10 particles with the Coulomb repulsion 1/r in a periodic 3D cell

10 identical classical particles lie in a periodic cell of volume 10, which is the primitive cell of a bcc lattice. They and their images interact by v(r) = 1/r, in a uniform neutralizing background. Enclose e₀, the least value of the energy per particle e.

Bounds, including those on the frustration, are rounded outwards (lower ones down, upper ones up). Gaps come from the printed bounds.

The edges are 2.351, 2.351, 2.351, and the wave exp(2πik·x) with indices (n₁ n₂ n₃) has k² = q/3.684, where q = n₁² + n₂² + n₃² + n₁n₂ + n₁n₃ + n₂n₃. Take Ewald's split v = s + w with s = erfc(√π r)/r, and let a hat denote the Fourier transform. Then e = b + ½ Σ s(r) + ½ Σ m ŵ(k). The first sum is over a particle's partners and images, averaged over particles, and the second over k ≠ 0, with m = |Σ exp(2πik·x)|²/100. The constant is b = [−ŝ(0) − w(0)]/2 = −1.5. Both sums are nonnegative, and a particle's own images give 6.49×10⁻⁹, so e₀ ≥ −1.5000.

A Bravais lattice fits if its reciprocal basis has integer indices with determinant ±10. The best found are:
basis | q | first three r (partners) | ½ Σ s | ½ Σ m ŵ | e, at most
(2 −1 0) (0 2 −2) (1 −1 −2) | 3, 4, 5 | 0.9 (2), 1.042 (2), 1.175 (2) | 0.04235 | 0.04797 | −1.4096
(1 0 1) (0 2 −2) (2 −1 −2) | 3, 4, 5 | 0.9 (2), 1.016 (2), 1.183 (2) | 0.0432 | 0.0483 | −1.4085
(1 0 1) (2 −1 −1) (0 3 −1) | 3, 3, 7 | 0.803 (2), 1.175 (4), 1.214 (4) | 0.06469 | 0.06573 | −1.3695
(1 0 1) (1 −2 1) (3 −1 −2) | 3, 3, 7 | 0.768 (2), 1.175 (2), 1.236 (4) | 0.07792 | 0.07140 | −1.3506
The best of 304 numerical descents is lower by 0.0117. Its fractional coordinates are about (0 0 0), (0 0 0.5), (0.1 0.67 0.08), (0.1 0.67 0.58), (0.38 0.38 0.08), (0.38 0.38 0.58), (0.55 0.83 0.04), (0.55 0.83 0.54), (0.72 0.28 0), (0.72 0.28 0.5). A particle's nearest partners average 1.6 at 0.94, 3.2 at 1.05–1.06, 0.8 at 1.09, 0.8 at 1.14, 2.8 at 1.18 and 0.8 at 1.37, and its verified energy gives e₀ ≤ −1.4213.

Following Delsarte and Yudin, move a function g(x) = Σ g_k cos(2πk·x)/10 from the first sum to the second. Both stay nonnegative if g lies below s summed over images and g_k ≥ −ŵ(k), and the bound rises by [g₀ − g(0)]/2. Linear programs find g, and Taylor bounds on boxes prove the inequality. Gaps are relative to the 0.0787 between b and the upper bound. Unused waves have g_k = 0, so their ½ Σ m ŵ is dropped, which is listed for the best trial on the same scale. The relaxed (dual) optimum can give an unused wave an impossible m ≤ −0.002, and the first with k² < 5.5 is named.
q up to | waves | lower bound | gap | dropped | violated | seconds
1 | 12 | −1.4857 | 82% | 53% | m(1 1 −1) = −0.40 | 0.1
2 | 18 | −1.4765 | 70% | 53% | m(2 0 −1) = −0.088 | 0.3
4 | 54 | −1.4513 | 38% | 11% | m(2 2 −2) = −0.14 | 0.2
9 | 176 | −1.4395 | 23% | under 0.1% | m(3 1 −1) = −0.17 | 0.4
13 | 320 | −1.4388 | 22% | under 0.1% | m(4 2 −2) = −0.041 | 0.3
18 | 458 | −1.4388 | 22% | under 0.1% | m(4 2 −2) = −0.041 | 0.2
So −1.4388 ≤ e₀ ≤ −1.4213.

Some waves of the best certificate, with m averaged over those related by symmetry (uncertified; 0 means zero within the solvers' tolerance):
indices | number | q | k | ŵ | ŵ + g_k | m, relaxed | m, trial
(1 0 0) | 12 | 1 | 0.521 | 0.500 | 0.509 | 0 | 0.0002
(1 1 −1) | 6 | 2 | 0.737 | 0.107 | 0.0920 | 0 | 0
(2 0 −1) | 24 | 3 | 0.902 | 0.0303 | 0.0134 | 0 | 0.054
(2 0 0) | 12 | 4 | 1.042 | 0.00968 | 0 | 0.38 | 0.24
(2 1 −1) | 24 | 5 | 1.165 | 0.00330 | 0 | 0.23 | 0.18
(3 −1 −1) | 8 | 6 | 1.276 | 0.00117 | 0 | 0.041 | 0
(3 0 −1) | 48 | 7 | 1.378 | 0.000428 | 0 | 0.092 | 0.13
(2 2 −2) | 6 | 8 | 1.474 | 0.000160 | 0.0022 | 0 | 0.13
(3 0 0) | 12 | 9 | 1.563 | 6.05×10⁻⁵ | 0 | 0.064 | 0.14
Over all waves, and from unrounded values, the trial's ½ Σ (ŵ + g_k) m is 63% of the gap, with 50% from (2 0 −1), and its pairs' s − g is the rest.

The infinite bcc crystal has e = −1.4442. This cell provably frustrates it, by between 0.0054 and 0.023 per particle.